A ±J spin glass on the square bilayer, repeating every 18 sites

The infinite square bilayer consists of the integer points (x, y, z) with z = 0 or 1, with metric R² = x² + y² + z². Spins σ = ±1 have H = −Σ J σσ′, with bonds on the pairs at R² = 1. The couplings have periods (3,0,0) and (0,3,0). A cell's sites are a (0,0,0), b (1,0,0), c (2,0,0), d (0,1,0), e (1,1,0), f (2,1,0), g (0,2,0), h (1,2,0), i (2,2,0), j (0,0,1), k (1,0,1), l (2,0,1), m (0,1,1), n (1,1,1), o (2,1,1), p (0,2,1), q (1,2,1), r (2,2,1). Two letters name a bond, which may cross into the next cell. Unless listed, J = 1.

Sample 1: J = −1 on bc, be, ci, dg, eh, fo, jm, jp, nq, pr.
Sample 2: J = −1 on ac, bh, cl, df, jk, kl, kn, mp, no, nq, or.
Sample 3: J = −1 on be, cf, ci, cl, dg, ef, fo, hq, jl, jp, lo, mp, or, pr, qr.
Sample 4: J = −1 on ab, aj, be, de, df, dm, en, kl, nq.

Bound each sample's ground-state energy per cell, E₀, over all configurations of the infinite lattice.

Per cell, E = −S + 2W, where S is the sum of the strengths |J|, and W is that sum over the broken (positive) terms. A loop with a negative product of J is frustrated: it must break a bond. If such loops are weighted so that those through each term add to at most its strength, their total weight is at most W. Those tried here repeat no letter, and loops must close in the infinite lattice.

Sample 1 has S = 45. Its shortest candidates have 4 terms (abed, acig, admj, agpj, bclk, benk, cfol, cirl, dfig, dfom, dgpm, efih, efon, firo, girp, jknm, jkqp, jlom, mnqp, morp, norq), and the best weights give W ≥ 41/5. Allowing up to 6 terms (117 candidates) gives 9.
The certificate puts weight 1 on norq; 1/2 on agpj, abed, acig, benk, bclk, cfol, dgpm, dfig, dfom, efih, jknm, jkqp, jlom, abcfed, acirlj, ehqpmn. So E₀ ≥ −45 + 2·9 = −27.
Setting σ = +1 only on c, d, e, f, m, n, p breaks ac, ad, cl, fi, gp, kn, mo, no, pq, so W = 9 and E₀ = −27. The shortest loops proved 91% of W. A ground state can break terms with spare strength only at zero density, and here these are bh, gh, hi, hq, ir, kl, kq, lr, pr.

Sample 2 has S = 45. Its shortest candidates have 4 terms (abhg, abkj, acig, bcih, benk, bhqk, cfol, cirl, dfig, dfom, dgpm, efon, ehqn, firo, jkqp, klon, klrq, norq), and the best weights give W ≥ 7. Breaking ab, ci, dg, en, fo, kq, no in every cell would pay for these, but gives adebhg no break. Allowing up to 6 terms (116 candidates) gives 8.
The certificate puts weight 1/2 on abkj, acig, benk, cfol, cirl, dgpm, dfig, ehqn, firo, jkqp, klon, klrq, norq, adebhg, abhgpj, dehqpm. So E₀ ≥ −45 + 2·8 = −29.
Setting σ = +1 only on a, d, j, l, m, n, o, and reversing all spins with each step of (0,3,0), breaks ab, ci, de, dg, en, fo, kq, no, so W = 8 and E₀ = −29. The shortest loops proved 88% of W. Strength is spare on ac, ad, bc, cf, df, ef, hi, jl, jm, mn, mo, pr.

Sample 3 has S = 45. Its shortest candidates have 4 terms (abed, acfd, acig, agpj, bcfe, bcih, bclk, benk, bhqk, dehg, dfig, dfom, efih, ehqn, ghqp, girp, jkqp, jlrp, klon, klrq, mnqp, morp), and the best weights give W ≥ 8.
The certificate puts weight 1 on abed, acig, bhqk, dfom, efih, jlrp, klon, mnqp. So E₀ ≥ −45 + 2·8 = −29.
Setting σ = +1 only on f, g, h, i, l, p, r breaks ag, be, bh, df, eh, kl, pq, pr, so W = 8 and E₀ = −29. Strength is spare on aj, bc, cf, cl, dg, en, gh, gp, ir, jk, jm, or, qr.

Sample 4 has S = 45. Its shortest candidates have 4 terms (abed, abhg, acfd, aclj, agpj, bcfe, bclk, dehg, denm, dfig, dgpm, efon, klon, klrq, mnqp, norq), and the best weights give W ≥ 7.
The certificate puts weight 1/2 on agpj, abed, abhg, acfd, aclj, bcfe, bclk, dgpm, denm, dfig, efon, klrq, mnqp, norq. So E₀ ≥ −45 + 2·7 = −31.
Setting σ = +1 only on a, d breaks ac, ag, be, dg, en, kl, nq, so W = 7 and E₀ = −31. Strength is spare on bh, bk, ci, eh, fi, fo, gh, gi, hi, hq, ir, jk, jl, jm, jp, kn, kq, lo, lr, mo, or, pq, pr.

All this took 1 s, with the cell's loops already listed.